Gap of a valence-bond solid of spins 3/2 and 2

An infinite chain repeats the sites A, B, C, D, E, F, of spins 3/2, 3/2, 3/2, 3/2, 2, 2. H = Σhᵢ has P(3) on AB, P(2) + P(3) on BC, P(3) on CD, P(5/2) + P(7/2) on DE, P(3) + P(4) on EF and P(5/2) + P(7/2) on FA, where P(J) projects two neighbours on total spin J. Bound the bulk gap Δ.

All bounds are rounded outwards (lower ones down, upper ones up). The percentage width comes from the printed bounds, as does the percentage after “at least”, which is rounded down.

The ground state Ω has n = 1, 2, 1, 2, 2, 2 spin-½ singlets on AB, BC, CD, DE, EF, FA, which caps J at 2, 1, 2, 3/2, 2, 3/2, and is unique by the AKLT argument. With x = Sᵢ·Sᵢ₊₁:
AB, CD: J = 0, 1, 2, 3 has x = −15/4, −11/4, −3/4, 9/4, so h = (4x + 15)(4x + 11)(4x + 3)/5760
BC: J = 0, 1, 2, 3 has x = −15/4, −11/4, −3/4, 9/4, so h = −(4x + 15)(4x + 11)(x − 3)/360
DE, FA: J = 1/2, 3/2, 5/2, 7/2 has x = −9/2, −3, −1/2, 3, so h = −(2x + 9)(x + 3)(x − 4)/90
EF: J = 0, 1, 2, 3, 4 has x = −6, −5, −3, 0, 4, so h = −(x + 6)(x + 5)(x + 3)(3x − 14)/1260

Upper bounds. The single mode ΣuᵢSᵢᶻΩ is orthogonal to Ω. Sᵢᶻ raises a bond's total spin J by at most 1, so the bond costs K|uᵢ − uᵢ₊₁|², with K the product of the top J's probability, the mean squared matrix element and the first penalty. Correlations are ⟨SᵢᶻSⱼᶻ⟩ = (Sᵢ+1)(Sⱼ+1)/3 times −n/(n+2) for each bond between.
bond | J: probability | squared element | K | −n/(n+2)
AB | 0: 1/6, 1: 5/12, 2: 5/12 | 2 → 3: 7/20 | 7/48 | −1/3
BC | 0: 3/8, 1: 5/8 | 1 → 2: 2/3 | 5/12 | −1/2
CD | 0: 1/6, 1: 5/12, 2: 5/12 | 2 → 3: 7/20 | 7/48 | −1/3
DE | 1/2: 1/2, 3/2: 1/2 | 3/2 → 5/2: 7/10 | 7/20 | −1/2
EF | 0: 1/5, 1: 9/20, 2: 7/20 | 2 → 3: 4/5 | 7/25 | −1/2
FA | 1/2: 1/2, 3/2: 1/2 | 3/2 → 5/2: 7/10 | 7/20 | −1/2
For uᵢ = (−1)ⁱ a cell has energy 1013/150 and squared norm 13594/429, so Δ ≤ 0.214. Multiplying uᵢ by 3, 2, 2, 3, 4, 4 on A, B, C, D, E, F changes these to 39707/600 and 272773/858, so Δ ≤ 0.209. Optimizing a plane wave that alters Ω's matrix-product tensors on 1, 2, 3 sites (26, 109, 397 parameters, 0.6 s) gives Δ ≤ 0.203, 0.172, 0.1695 at a phase per cell of 0. On 2 sites, waves with Sᶻ = 0, 1, 2 give 0.172, 0.172, 0.460.

On three sites the penalized spins of the two bonds overlap by 6j symbols. The lowest sectors of h₁ + h₂ with several states in which both bonds can be penalized:
sites | total spin | bond spins | overlaps | least nonzero level
ABC | 3/2 | 3 × 2,3 | [[√35/20,1/20]] | 7/10
ABC | 5/2 | 3 × 2,3 | [[√10/5,1/5]] | (E − 1)(25E² − 50E + 14) = 0, E = (5 − √11)/5
ABC | 7/2 | 3 × 2,3 | [[√3/2,1/2]] | 1
CDE | 1 | 3 × 5/2 | [[√2/10]] | 50E² − 100E + 49 = 0, E = (10 − √2)/10
CDE | 2 | 3 × 5/2,7/2 | [[3√21/35,√7/35]] | 3/5
CDE | 3 | 3 × 5/2,7/2 | [[9√7/35,√70/35]] | (E − 1)(25E² − 50E + 12) = 0, E = (5 − √13)/5
DEF | 3/2 | 5/2,7/2 × 3 | [[3√21/35], [√7/35]] | 3/5
DEF | 5/2 | 5/2,7/2 × 3,4 | [[13√14/70,3√30/70], [3√42/70,√10/70]] | 875E⁴ − 3500E³ + 4710E² − 2420E + 336 = 0, E = 0.2156
DEF | 7/2 | 5/2,7/2 × 3,4 | [[2√105/35,4/7], [√70/14,√6/14]] | (E − 2)(35E² − 70E + 33) = 0, E = (35 − √70)/35
BCD has the same least levels as ABC.
FAB has the same least levels as CDE.
EFA has the same least levels as DEF.
Over all sectors, listed or not, the nonzero levels are at least 0.3366 on ABC and BCD; 0.2788 on CDE and FAB; 0.2155 on DEF and EFA. As H² ≥ Σ(hᵢ + hᵢ₊₁)² − Σhᵢ², and h² is at most its largest weight times h, H² ≥ γH holds with γ, set by EF, equal to 0.2155 + 0.2155 − 1, which is not positive.

Lower bounds. Let εₘ be the least nonzero level of m consecutive terms with open ends. Terms more than 1 apart commute, so their products are ≥ 0, and ‖h‖ ≤ 1. Squaring the block and adding its translates, as Knabe did, then gives Δ ≥ (mεₘ − 1)/(m − 1), which no length below makes positive. Gosset and Mozgunov's weights j(m + 1 − j) on the terms give (35/32)(ε₅ − 1/7) at m = 5. More flexibly, a semidefinite program makes Σᵢⱼhᵢhⱼ/(m − |i − j|) − γΣhᵢ/m + Y⊗1 − 1⊗Y ≥ 0 on the block, where Y acts on the excited states of m − 1 terms, within each total spin. Over all translates Y cancels and only distant products are missing, so H² ≥ γH and Δ ≥ γ.
m | largest matrix | εₘ ≥ | its total spin and sites | Gosset–Mozgunov | unknowns in Y | γ | seconds
2 | 4 | 0.2155 | 5/2, DEF | none | 10 | fails (≈ −0.46) | 0.07
3 | 13 | 0.1949 | 1, DEFA | none | 126 | 0.0800 | 0.3
4 | 46 | 0.1834 | 5/2, CDEFA | none | 1576 | 0.1618 | 2
5 | 160 | 0.1856 | 1, CDEFAB | 0.0467 | – | not run | 0.5

What mattered at m = 4. Each version of that inequality is limited by a worst block state (uncertified), whose products at distance 0, 1, … add up to about the best γ, in units of its energy. With Y = 0 it has 16, 34, 34, 16% of its energy on successive terms (averaged over degenerate states), whereas Y forces equal shares, on average over where the block starts.
version | % of its energy in the leading parts of h | products by distance | γ
Y = 0 | EF(3): 40, DE(5/2): 22, FA(5/2): 22, AB(3): 6, the rest: 10 | 1.000, −1.173, 0.144, 0.003 | none
no products beyond distance 1 | EF(3): 27, DE(5/2): 19, FA(5/2): 19, AB(3): 11, the rest: 24 | 1.000, −1.096 | none
full | EF(3): 29, DE(5/2): 20, FA(5/2): 20, AB(3): 10, the rest: 21 | 1.000, −0.967, 0.125, 0.004 | 0.1618

So 0.1618 ≤ Δ ≤ 0.1695, a width of 4.5% of the upper bound. The bound from the best explicit u above is too high by at least 23%.